Band minimum with anisotropic spin–orbit coupling, in a centred rectangular lattice with plane group cm

A spin-½ particle in the infinite plane has H = p² + 0.8 p₁σy − 0.4 p₂σx + V, where p₁ and p₂ are the components of −i∇ along ∇x and across it (on the side of ∇y), and

V = −0.5 C₁ − 0.2 C₂
C₁ = cos x sin y
C₂ = sin 2y

The coordinates are the phases bᵢ·r of the conventional cell's reciprocal basis, so ∇² = ∂x² + 0.75∂y², with energies in units of ħ²b₁²/2m. Reciprocal vectors G = (h, j) have integer entries with h + j even, and |G|² = h² + 0.75j². Bound its least energy E₁ over all Bloch vectors.

Bounds are rounded outwards (lower ones down, upper ones up), and squared distances are rounded up. Percentages come from the printed numbers.

Term by term V ≥ −(0.5×1 + 0.2×1) = −0.7, and subdividing the cell proves V ≥ v = −0.608. First bound E₀, the least energy of p² + V, whose eigenfunction is positive and so fully symmetric.

function | t = p² | mean square
f₁ = 1 | 0 | 1
f₂ = cos x cos y | 1.75 | 1/4
f₃ = cos x sin y | 1.75 | 1/4
f₄ = cos 2y | 3 | 1/2
f₅ = sin 2y | 3 | 1/2
f₆ = cos 2x | 4 | 1/2
f₇ = cos 2x cos 2y | 7 | 1/4
f₈ = cos x cos 3y | 7.75 | 1/4

C₁f₁ = f₃
C₂f₁ = f₅
Vf₁ = −0.5 f₃ − 0.2 f₅
C₁f₃ = (1/4) f₁ − (1/4) f₄ + (1/4) f₆ − (1/4) f₇
C₂f₃ = (1/2) f₂ − (1/2) f₈
Vf₃ = −0.125 f₁ − 0.1 f₂ + 0.125 f₄ − 0.125 f₆ + 0.125 f₇ + 0.1 f₈

Orthogonal to f₁ and f₃, p² + V ≥ t + v ≥ 1.75 − 0.608 = 1.142. So E = −0.044 is a lower bound if the Schur complement of p² + V − E on f₁ and f₃ is nonnegative. Each other function lowers that by at most the product of its couplings over t + v − E, which leaves [[a, b], [b, c]], with
a = 0.044 − 0.02/2.436 ≥ 0.0357
c = 0.4485 − 0.0025/1.186 − 0.0078125/2.436 − 0.0078125/3.436 − (1/256)/6.436 − 0.0025/7.186 ≥ 0.4399
b = −0.125
As a > 0 and ac ≥ b², E₀ ≥ −0.044. From above, f₁ + u f₃ has energy (−0.25 u + 0.4375 u²)/(1 + 0.25 u²), and u = 0.28 gives E₀ ≤ −0.035. More functions give −0.0422 ≤ E₀ ≤ −0.0421.

Without V the least energy is min [p² − 0.8 |p|] = −0.16, so E₁ ≥ −0.768. Multiplying the minimizing spinor plane wave by that eigenfunction gives E₁ ≤ E₀ − 0.16 ≤ −0.202. Completing squares, H = (p₁ + 0.4σy)² + (p₂ − 0.2σx)² − 0.2 + V. A gauge field, even a matrix one, can't bring the kinetic energy below that of the spinor's modulus, so this diamagnetic inequality gives E₁ ≥ E₀ − 0.2 ≥ −0.243. Or give a share s of p² to the spin terms and the rest to V, and add the two parts' least energies. These rows include the best of s = 0.1, 0.2, …, 0.9:

s | spin part ≥ | lattice part ≥ | E₁ ≥
0.5 | −0.320 | −0.084 | −0.404
0.7 | −0.229 | −0.134 | −0.363
0.9 | −0.178 | −0.287 | −0.465

V's symmetries, with the spin turned to match, and time reversal leave 1/4 of the zone, a quadrilateral with corners Γ = (0, 0), (0, 1), (7/8, 0) and (1/8, 1). Keep 82 spinor waves, and use H ≥ p² − 0.8 |p| − 0.608 on the rest, with |p| ≥ |G| − max |k|, in a Schur complement at energy 0.8, to get a lower matrix. Cut the domain into cells, and let μ be the lower matrix's least eigenvalue at k, which is at most the lowest band there. For any point c, μ − |k − c|² is concave in k, so its least value at the corners bounds the whole cell. With rounded entries, eight triangles give E₁ ≥ −0.209:

corners | μ there | c | squared distance to c | least difference
Γ, (0, 1), (1/16, 1/2) | −0.054, 0.105, −0.053 | (0, 0.39) | 0.115, 0.280, 0.013 | −0.175
Γ, (7/32, 0), (1/4, 1/4) | −0.054, −0.173, −0.156 | (0.23, 0.08) | 0.058, 0.005, 0.023 | −0.179
Γ, (1/2, 1/2), (1/16, 1/2) | −0.054, −0.052, −0.053 | (0.25, 0.25) | 0.110, 0.110, 0.083 | −0.164
(1/16, 1/2), (0, 1), (1/8, 1) | −0.053, 0.105, −0.002 | (0.09, 0.68) | 0.026, 0.085, 0.079 | −0.081
(1/16, 1/2), (1/2, 1/2), (1/8, 1) | −0.053, −0.052, −0.002 | (0.28, 0.65) | 0.065, 0.066, 0.116 | −0.118
(7/32, 0), (7/16, 0), (1/4, 1/4) | −0.173, −0.204, −0.156 | (0.4, 0.05) | 0.035, 0.004, 0.053 | −0.209
(1/4, 1/4), (7/16, 0), (1/2, 1/2) | −0.156, −0.204, −0.052 | (0.4, 0.06) | 0.050, 0.005, 0.156 | −0.209
(7/16, 0), (7/8, 0), (1/2, 1/2) | −0.204, −0.002, −0.052 | (0.44, 0.05) | 0.002, 0.192, 0.156 | −0.208

Ritz's value at about (0.402, 0), found by the bisection below, gives E₁ ≤ −0.204405. The slack is the distance to the best upper bound, as a share of E₀ − E₁ ≈ 0.162. Now bisect the worst cell repeatedly, each half keeping its parent's bound if that is better. Here the corner values and distances aren't rounded.

method | E₁ ≥ | slack | time
diamagnetic | −0.243 | 24% | –
sharing, s = 0.7 | −0.363 | 98% | –
two triangles | −0.345 | 87% | 14 ms
eight triangles | −0.2068 | 1.5% | 86 ms
30 triangles | −0.204406 | 0.00062% | 0.3 s

So −0.204406 ≤ E₁ ≤ −0.204405. At Γ the band is at least −0.054, so the minimum isn't there. The spin terms gain between 1.01 and 1.02 times what they do without V. At other couplings:

spin–orbit terms times | E₀ − E₁ | without V | a near-best k
0.5 | [0.040, 0.041] | 0.040 | (0.20, 4×10⁻⁶)
1 | [0.162, 0.163] | 0.160 | (0.40, 0)
1.5 | [0.365, 0.366] | 0.360 | (0.60, 0)